13 spin-½ electrons on Haldane's sphere at 2l = 11 with Coulomb repulsion, total spin 1/2

N = 13 spin-½ electrons share the 12 orbitals of one Landau level on a sphere, a finite shell with l = 11/2. That is one flux quantum below the value 2l = N − 1 of the ferromagnetic ν = 1 state. With n_m the number of pairs of angular momentum 2l − m (spin triplets for odd m, singlets otherwise), and Haldane's pseudopotentials V_m as coefficients,
H = 0.9602 n₀ + 0.4908 n₁ + 0.3766 n₂ + 0.3215 n₃ + 0.2885 n₄ + 0.2667 n₅ + 0.2515 n₆ + 0.2406 n₇ + 0.2328 n₈ + 0.2275 n₉ + 0.2241 n₁₀ + 0.2225 n₁₁.
These are the rounded values for 1/r (in units of e²/εℓ) in the n = 0 Landau level, with r the chord in magnetic lengths ℓ and radius √(11/2). There is no neutralizing background. Bound the lowest energy E with total spin S = 1/2.

Bounds are rounded outwards (lower ones down, upper ones up), and the certificate's constant down. Gaps come from the printed numbers.

The 12 numbers n_m ≥ 0 sum to 78, of which S(S + 1)/2 + 3N(N − 2)/8 = 54 are triplets. Spread evenly over the pair states they give 30.514, the mean energy of all 339,768 states with S = S_z = 1/2. The best S = 1/2 vector in 32,583 occupation states (4 s) gives E ≤ 27.719. Gaps to the upper bound are given as shares of the 2.795 gained below that mean.

Minimizing ⟨H⟩ over mean n_m, under conditions that every state obeys, bounds E from below. The rank-k density multipole has the square G_k = 13 + 2 Σ R_k(m) n_m ≥ 0, where the 6j symbol in R_k(m) = 12(−1)^m{11/2 11/2 11−m; 11/2 11/2 k} makes it a polynomial in x = (11 − m)(12 − m)/71.5 − 1: R₁ = x, R₂ = (429 x² + 6 x − 143)/280. The spin density gives G′_k = 39 + 2 (Σ_triplet − 3 Σ_singlet) R_k n_m ≥ 0. The eleven holes form h_m = n_m − (1/12) w_m ≥ 0 pairs in a channel of w_m states, so n₀ ≥ 23/12, n₁ ≥ 21/4, n₂ ≥ 19/12 and so on.
With G₁ alone, the minimum 24.066 has n₃ ≈ 50.01, n₄ = 24 and n₅ ≈ 3.99, where R₁ ≈ 0.007, −0.217, −0.413 and G₁ = 0.
With G₁ and G₂ alone, the minimum 26.149 has n₁ ≈ 8.86, n₂ = 24, n₃ ≈ 27.47 and n₁₁ ≈ 17.67, where R₂ ≈ −0.055, −0.403, −0.510, 1.000 and G₁ = G₂ = 0.
With G₁, …, G₃ alone, the minimum 26.952 has n₁ ≈ 19.89, n₂ ≈ 21.18, n₅ ≈ 11.43, n₆ ≈ 2.82 and n₇ ≈ 22.68, where R₃ ≈ −0.429, −0.393, 0.455, 0.408, 0.176 and G₁ = G₂ = G₃ = 0.
With G₁, …, G₄ alone, the minimum 27.138 has n₁ ≈ 25.48, n₂ ≈ 7.96, n₄ ≈ 8.77, n₅ ≈ 21.03, n₆ ≈ 7.26 and n₁₁ ≈ 7.49, where R₄ ≈ −0.478, 0.055, 0.276, −0.087, −0.390, 1.000 and G₁ = G₂ = G₃ = G₄ = 0.
Each row gives the bound, and the multipole that its minimum violates most (relative to its constant term), both from unrounded n_m.
conditions | E ≥ | gap | worst multipole | time
G_k, k ≤ 1 | 24.066 | 131% | G₂ = −61 | <1 ms
G_k, k ≤ 2 | 26.149 | 56% | G₃ = −51 | <1 ms
G_k, k ≤ 3 | 26.952 | 27% | G₄ = −27 | 1 ms
G_k, k ≤ 4 | 27.138 | 21% | G₅ = −32 | 1 ms
G_k, k ≤ 5 | 27.355 | 13% | G₆ = −19 | 2 ms
G_k, k ≤ 6 | 27.419 | 11% | G₇ = −15 | 3 ms
G_k, k ≤ 8 | 27.433 | 10% | G′₂ = −21 | 3 ms
G_k, k ≤ 10 | 27.433 | 10% | G′₂ = −21 | 4 ms
all G_k, G′_k | 27.433 | 10% | all ≥ 0 | 8 ms
+ holes | 27.611 | 3.9% | all ≥ 0 | 10 ms
Onsager's choice, subtracting the potential's own multipole expansion, gives 27.429 (gap 10%).

A rounded certificate for the full linear program subtracts
0.1298 G₁ + 0.0681 G₂ + 0.0263 G₃ + 0.0059 G₄ + 0.0003 G₉ + 0.0007 G₁₀ + 0.0006 G′₅ + 0.2518 h₀ + 0.0026 h₈ + 0.0015 (triplets − 54)
from H, leaving the constant −2.46257 and pair energies ≥ 0.38544. So E ≥ 78·0.38544 − 2.46257 ≥ 27.601. The best trial state's excess of 0.118 over that sits, by unrounded values, in G₂ (30%), G₃ (23%), G′₅ (11%), G₄ (9%), h₈ (8%) and G₁₀ (6%), with the other 13% in smaller terms. The unrounded certificate, which isn't printed, proves the stronger 27.611.

For cubic O, O†O + OO† has no three-body part, so it constrains the n_m too. Its positivity for O = a†a†a† (T1: 28 blocks up to 4×4, 50 ms) gives 27.682 (gap 1.3%). Adding O = a†a†a (T2: 33 blocks up to 12×12, 0.1 s) gives 27.705 (gap 0.50%). In all, 27.705 ≤ E ≤ 27.719, with the lower bound from the run with T2, whose own certificate isn't printed.

The mean n_m for m ≤ 9 at each optimum, and the structure factor from all the unrounded n_m (uncertified):
m | x | spread evenly | linear program | + T1, T2 | best trial
0 | 0.85 | 7.08 | 1.92 | 1.92 | 1.92
1 | 0.54 | 17.18 | 18.14 | 21.00 | 21.13
2 | 0.26 | 5.85 | 14.14 | 4.80 | 4.66
3 | 0.01 | 13.91 | 5.96 | 14.54 | 14.52
4 | −0.22 | 4.62 | 2.55 | 5.99 | 5.81
5 | −0.41 | 10.64 | 18.50 | 9.21 | 9.43
6 | −0.58 | 3.38 | 1.81 | 5.47 | 5.55
7 | −0.72 | 7.36 | 8.16 | 5.75 | 5.62
8 | −0.83 | 2.15 | 0.58 | 4.00 | 4.13
9 | −0.92 | 4.09 | 2.00 | 2.95 | 2.78
G_k/13 for k = 1, …, 11, linear program: 0, 0, 0, 0, 0.08, 1.99, 1.20, 0.77, 0, 0, 0.77.
+ T1, T2: 0.00, 0.03, 0.07, 0.16, 0.22, 0.28, 0.40, 0.54, 0.68, 0.82, 0.97.
Best trial: 0.002, 0.04, 0.08, 0.13, 0.20, 0.29, 0.39, 0.51, 0.66, 0.82, 1.02.

The same conditions, spin by spin:
S | E ≥ | E ≤
1/2 | 27.705 | 27.719
3/2 | 27.702 | 27.728
5/2 | 27.698 | 27.744
7/2 | 27.693 | 27.769
9/2 | 27.691 | 27.810
11/2 | 27.717 | 27.882
No spin is excluded for the ground state. A Zeeman term −B S_z forces S = 11/2 when B > 0.191.